Order of two Bloch levels at k = (0, 1/2, 1) in a rhombohedral lattice with space group R3̄m

A particle in the infinite continuum has H = −∇² + V, with

V = −0.5 C₁ + 0.3 C₂
C₁ = cos 3z
C₂ = cos(x + z) + cos(y − z) + cos(x − y − z)

The coordinates are the phases bᵢ·r of the conventional cell's reciprocal basis, so ∇² = ∂x² + ∂x∂y + ∂y² + 0.1∂z², with energies in units of ħ²b₁²/2m. Reciprocal vectors G = (h, j, l) have integer entries with j + l − h divisible by 3, and |G|² = h² + hj + j² + 0.1l².

At Bloch vector k = (0, 1/2, 1), sector A is even under (x, y, z) → (−x, −y, −z) and (−x + y, y, z). Sector B is even under (−x + y, y, z), and odd under (−x, −y, −z). Bound their lowest levels, E_A and E_B, and Δ = E_B − E_A.

Bounds are rounded outwards (lower ones down, upper ones up). Percentages, and bounds on Δ for this V, come from the printed numbers.

Term by term V ≥ −(0.5×1 + 0.3×3) = −1.4, and subdividing the cell proves V ≥ v = −1.02.

Sector A has symmetrized waves of kinetic energy 0.35, 0.65, 0.75, …, of which nine are needed.

function | kinetic energy t | mean square
f₁ = cos(y/2 + z) | 0.35 | 1/2
f₂ = cos(y/2 − 2z) | 0.65 | 1/2
f₃ = cos(x − y/2) | 0.75 | 1/2
f₄ = cos(x − y/2) cos 3z | 1.65 | 1/4
f₅ = cos(x − 3y/2 + z) + cos(x + y/2 − z) | 1.85 | 1
f₆ = cos(y/2 + 4z) | 1.85 | 1/2
f₇ = cos(x − 3y/2 − 2z) + cos(x + y/2 + 2z) | 2.15 | 1
f₈ = cos(3y/2) | 2.25 | 1/2
f₉ = cos(2x − 3y/2 − z) + cos(2x − y/2 + z) | 3.35 | 1

C₁f₁ = (1/2) f₂ + (1/2) f₆
C₂f₁ = (1/2) f₂ + f₃ + (1/2) f₇ + (1/2) f₈
Vf₁ = −0.1 f₂ + 0.3 f₃ − 0.25 f₆ + 0.15 f₇ + 0.15 f₈
C₁f₃ = f₄
C₂f₃ = f₁ + (1/2) f₅ + (1/2) f₉
Vf₃ = 0.3 f₁ − 0.5 f₄ + 0.15 f₅ + 0.15 f₉

So f₁ has energy θ = 0.35, and squared couplings (after normalization) w₂ = 0.1² = 0.01, w₃ = 0.3² = 0.09, w₆ = 0.25² = 0.0625, w₇ = 0.15²×2 = 0.045 and w₈ = 0.15² = 0.0225. Orthogonal to f₁ and f₃, H ≥ t + v ≥ 0.65 − 1.02 = −0.37. So E = −0.389 is a lower bound if the Schur complement of H − E on f₁ and f₃ is nonnegative. Each other function lowers that by at most the product of its couplings over t + v − E, which leaves 1/2 × [[a, b], [b, c]], with
a = 0.739 − 0.01/0.019 − 0.0625/1.219 − 0.045/1.519 − 0.0225/1.619 ≥ 0.1178
c = 1.139 − 0.125/1.019 − 0.045/1.219 − 0.045/2.719 ≥ 0.9628
b = 0.3
As a > 0 and ac ≥ b², E_A ≥ −0.389. From above, f₁ + u f₃ has energy (0.35 + 0.6 u + 0.75 u²)/(1 + u²), and u = −0.54 gives E_A ≤ 0.190.

Sector B starts at t = 0.35, 0.65, 1.65, …, of which nine are needed.

function | t | mean square
g₁ = sin(y/2 + z) | 0.35 | 1/2
g₂ = sin(y/2 − 2z) | 0.65 | 1/2
g₃ = cos(x − y/2) sin 3z | 1.65 | 1/4
g₄ = sin(x − 3y/2 + z) − sin(x + y/2 − z) | 1.85 | 1
g₅ = sin(y/2 + 4z) | 1.85 | 1/2
g₆ = sin(x − 3y/2 − 2z) − sin(x + y/2 + 2z) | 2.15 | 1
g₇ = sin(3y/2) | 2.25 | 1/2
g₈ = sin(y/2 − 5z) | 2.75 | 1/2
g₉ = sin(3y/2 − 3z) | 3.15 | 1/2

C₁g₁ = (1/2) g₂ + (1/2) g₅
C₂g₁ = −(1/2) g₂ − (1/2) g₆ + (1/2) g₇
Vg₁ = −0.4 g₂ − 0.25 g₅ − 0.15 g₆ + 0.15 g₇
C₁g₂ = (1/2) g₁ + (1/2) g₈
C₂g₂ = −(1/2) g₁ − g₃ − (1/2) g₄ + (1/2) g₉
Vg₂ = −0.4 g₁ − 0.3 g₃ − 0.15 g₄ − 0.25 g₈ + 0.15 g₉

Here θ = 0.35, and w₂ = 0.4² = 0.16, w₅ = 0.25² = 0.0625, w₆ = 0.15²×2 = 0.045 and w₇ = 0.15² = 0.0225. Keeping g₁ and g₂, with E = −0.064 below 1.65 − 1.02:
a = 0.414 − 0.0625/0.894 − 0.045/1.194 − 0.0225/1.294 ≥ 0.289
c = 0.714 − 0.045/0.694 − 0.045/0.894 − 0.0625/1.794 − 0.0225/2.194 ≥ 0.5537
b = −0.4
As a > 0 and ac ≥ b², E_B ≥ −0.064. From above, g₁ + u g₂ has energy (0.35 − 0.8 u + 0.65 u²)/(1 + u²), and u = 0.69 gives E_B ≤ 0.073.

So far −0.254 ≤ Δ ≤ 0.462, which leaves the order open. Now let P project on a sector's n functions of least kinetic energy, listed above or not. Ritz's upper bound ignores the rest. Schur's lower bound keeps the couplings to them, but lowers V to −1.02 among them. Aronszajn's lowers W = V + 1.02 ≥ 0 to WP(PWP)⁻¹PW, and also bounds the second level, which Temple's inequality needs.

sector | n | Ritz (upper) | Schur | Aronszajn | Temple | (upper − best lower)/splitting | time
A | 1 | 0.35 | −0.44 | −0.38 | no bound | 863% | 5 ms
A | 3 | 0.18 | −0.01 | 0.02 | −0.45 | 189% | 4 ms
A | 7 | 0.098 | 0.074 | 0.076 | 0.011 | 26% | 4 ms
A | 16 | 0.08371 | 0.08284 | 0.08288 | 0.07644 | 0.98% | 5 ms
A | 36 | 0.083029 | 0.083018 | 0.083018 | 0.082869 | 0.013% | 7 ms
A | 80 | 0.08301978 | 0.08301977 | 0.08301977 | 0.08301970 | 1.2×10⁻⁵% | 13 ms
B | 1 | 0.35 | −0.57 | −0.43 | −55.29 | 923% | 5 ms
B | 3 | 0.064 | −0.050 | −0.034 | −0.170 | 116% | 4 ms
B | 7 | 0.012 | −0.009 | −0.007 | −0.038 | 22% | 5 ms
B | 17 | −0.00118 | −0.00160 | −0.00159 | −0.00356 | 0.48% | 5 ms
B | 38 | −0.0015247 | −0.0015270 | −0.0015269 | −0.0015474 | 0.0026% | 7 ms
B | 84 | −0.00152669 | −0.00152670 | −0.00152670 | −0.00152671 | 1.2×10⁻⁵% | 15 ms

Hence −0.08454648 ≤ Δ ≤ −0.08454646, and B is lower. Among all the levels at this k (uncertified), E_A is band 2 and E_B is band 1.

First-order perturbation theory gives Δ = 0, missing the splitting. Second order gives 0.35 − 0.01/0.3 − 0.09/0.4 − 0.0625/1.5 − 0.045/1.8 − 0.0225/1.9 ≈ 0.013 for A, which is provably too low, by about 83% of |Δ|. For B it gives 0.35 − 0.16/0.3 − 0.0625/1.5 − 0.045/1.8 − 0.0225/1.9 ≈ −0.262, which is provably too low, by about 308% of |Δ|.

With λV in place of V, the two unrounded second-order sums predict Δ ≈ −0.275 λ².

λ | predicted | certified Δ
−1 | −0.275 | [−0.0846, −0.0845]
0.25 | −0.0172 | [−0.0147, −0.0146]
0.5 | −0.0688 | [−0.0420, −0.0419]
1 | −0.275 | [−0.0846, −0.0845]
2 | −1.10 | [−0.119, −0.118]
4 | −4.40 | [−0.119, −0.118]